Temple's bound by hand for the lowest Pᵉ level of charges −3, −2, +7 with masses 2, 3, ∞

Particles 1, 2 and 3 have charges −3, −2, +7 and masses 2, 3, ∞, and move in continuous space. With ħ = 1,
H = p₁²/4 + p₂²/6 − 21/r₁ − 14/r₂ + 6/r₁₂,
where r₁ and r₂ are measured from particle 3.
The Pᵉ sector has L = 1 and even parity. It has no s orbitals, so its continuum starts at E∞ = −110.25, the 2p energy of the pair (1, 3). Enclose its lowest level E₁ with a single exponential, relative to the binding energy B = E∞ − E₁.

Bounds are rounded outwards (lower ones down, upper ones up). Gaps and the final percentages come from the printed numbers.

The next level. Removing the positive term 6/r₁₂ lowers the first levels to −183.75 (2p2p), −142.916… (2p3p), −128.625 (2p4p) and −122.5 (3p2p). On 2p2p, 2p3p and 2p4p, r₁₂ has the matrix D ≈ [0.17188, −0.032671, −0.012659; −0.032671, 0.32448, −0.082807; −0.012659, −0.082807, 0.56351], and by Cauchy–Schwarz 1/r₁₂ is at least the operator that is D⁻¹ on them and 0 elsewhere (Bazley's projection). Adding 6D⁻¹ to their energies gives [−147.988, 3.954, 1.384; 3.954, −123.267, 2.976; 1.384, 2.976, −117.509], with eigenvalues −148.63, −124.14 and −115.99. 3p2p and the higher states stay put, so, rounding down, E₂ ≥ −124.2. With no level in between, (H − E₁)(H + 124.2) ≥ 0, which is Temple's E₁ ≥ ⟨H⟩ − σ²/(−124.2 − ⟨H⟩) for a state with ⟨H⟩ < −124.2 and variance σ².

An uncorrelated function. Take φ = A exp(−20r₁ − 18r₂), with wⱼ = xⱼ + iyⱼ, A = w₁z₂ − z₁w₂ and θᵢ the angle at particle i:
Hφ/φ = −154 − 1/r₁ − 2/r₂ + 6/r₁₂.
Here ⟨1/r₁⟩ = 10, ⟨1/r₂⟩ = 9 and ⟨1/r₁₂⟩ ≈ 6.2122, so ⟨H⟩ ≈ −154.0000 − 10.0000 − 18.0000 + 37.2732 = −144.7268, which rounds up to −144.726. Also ⟨1/r₁₂²⟩ ≈ 47.810, ⟨1/r₁²⟩ = 400/3, ⟨1/(r₁r₁₂)⟩ ≈ 68.314, ⟨1/r₂²⟩ = 108 and ⟨1/(r₂r₁₂)⟩ ≈ 62.790. The covariances of 1/r₁, 1/r₂ and 1/r₁₂ are
[33.3, 0, 6.19; 0, 27.0, 6.88; 6.19, 6.88, 9.22].
Weighted by the coefficients in Hφ/φ, the diagonal gives 33 + 108 + 332 and the cross terms −239, so σ² ≈ 234. Subtracting 234/20.526 gives −156.2 ≤ E₁ ≤ −144.726.

A correlated function. Take φ = A exp(−20.5r₁ − 20r₂ + 1.95r₁₂):
Hφ/φ ≈ −173.31354 − 0.5/r₁ − 2/(3r₂) + 2.75/r₁₂ + 19.9875 cos θ₁ + 13 cos θ₂.
Here ⟨1/r₁⟩ ≈ 9.59307, ⟨1/r₂⟩ ≈ 9.32665, ⟨1/r₁₂⟩ ≈ 5.93115, ⟨cos θ₁⟩ ≈ 0.673771 and ⟨cos θ₂⟩ ≈ 0.690615, so ⟨H⟩ ≈ −173.31354 − 4.79654 − 6.21777 + 16.31066 + 13.46700 + 8.97800 = −145.57219, which rounds up to −145.572. The covariances of 1/r₁, 1/r₂, 1/r₁₂, cos θ₁ and cos θ₂ are
[31.74, −0.6277, 6.438, −0.8201, 0.6438; −0.6277, 30.03, 6.599, 0.6438, −0.7921; 6.438, 6.599, 8.173, −0.2600, −0.2665; −0.8201, 0.6438, −0.2600, 0.09756, −0.02600; 0.6438, −0.7921, −0.2665, −0.02600, 0.09214].
Weighted by the coefficients in Hφ/φ, the diagonal gives 7.935 + 13.347 + 61.808 + 38.975 + 15.572 and the cross terms −98.873, so σ² ≈ 38.76. Subtracting 38.76/21.372 gives −147.386 ≤ E₁ ≤ −145.572.

For scale, a separate calculation with 126 Hylleraas terms gives −145.914292 ≤ E₁ ≤ −145.914198, whose upper end gives B ≈ 35.7. These are several choices of exp(−αr₁ − βr₂ + γr₁₂), some tuned on a coarse grid:
choice | α, β, γ | E₁ ≤ | σ² | E₁ ≥ | gap/B
hydrogenic | 21, 21, 0 | −142.406 | 407 | −164.8 | 0.63
tuned for ⟨H⟩ at γ = 0 | 19, 18, 0 | −144.862 | 245 | −156.8 | 0.33
tuned for Temple at γ = 0 | 20, 18, 0 | −144.726 | 234 | −156.2 | 0.32
tuned for ⟨H⟩ | 20.5, 19, 1.8 | −145.6689 | 46.1 | −147.817 | 0.060
tuned for Temple | 20.5, 20, 1.95 | −145.572 | 38.76 | −147.386 | 0.051
exact cusps | 21, 21, 3.6 | −144.831 | 137.3 | −151.49 | 0.19

One more term, ψ = (1 + t f) A exp(−20.5r₁ − 20r₂ + 1.95r₁₂), with t chosen for the lower bound:
f | t | E₁ ≤ | σ² | E₁ ≥ | gap/B
r₁₂² | −0.67 | −145.5129 | 37.71 | −147.283 | 0.050
r₁r₂ cos θ₃ | 2.4 | −145.618 | 32.9 | −147.155 | 0.043
(r₁ − r₂)² | 2.7 | −145.7114 | 23.57 | −146.808 | 0.031
r₁r₂ | −2.3 | −145.483 | 35.862 | −147.169 | 0.047
The table leaves out f = r₁₂, r₁, r₂, r₂² and (r₁₂ − r₂), each of which removes under 3% of the lower bound's error. For f = (r₁ − r₂)², in Lehmann's form, E₁ ≥ −124.2 + ‖(H + 124.2)ψ‖²/⟨ψ|H + 124.2|ψ⟩ ≈ −124.2 − (495.5 − 0.1426t + 1.599t²)/(21.37 + 0.4046t − 0.006405t²), which at t = 2.7 is at least −146.808.

Measured from −145.914198, that function's upper bound is 0.57% of B higher and its lower bound 2.5% lower, against 110% without repulsion. Bazley's small matrix itself gives E₁ ≥ −148.7, which is 7.8% lower.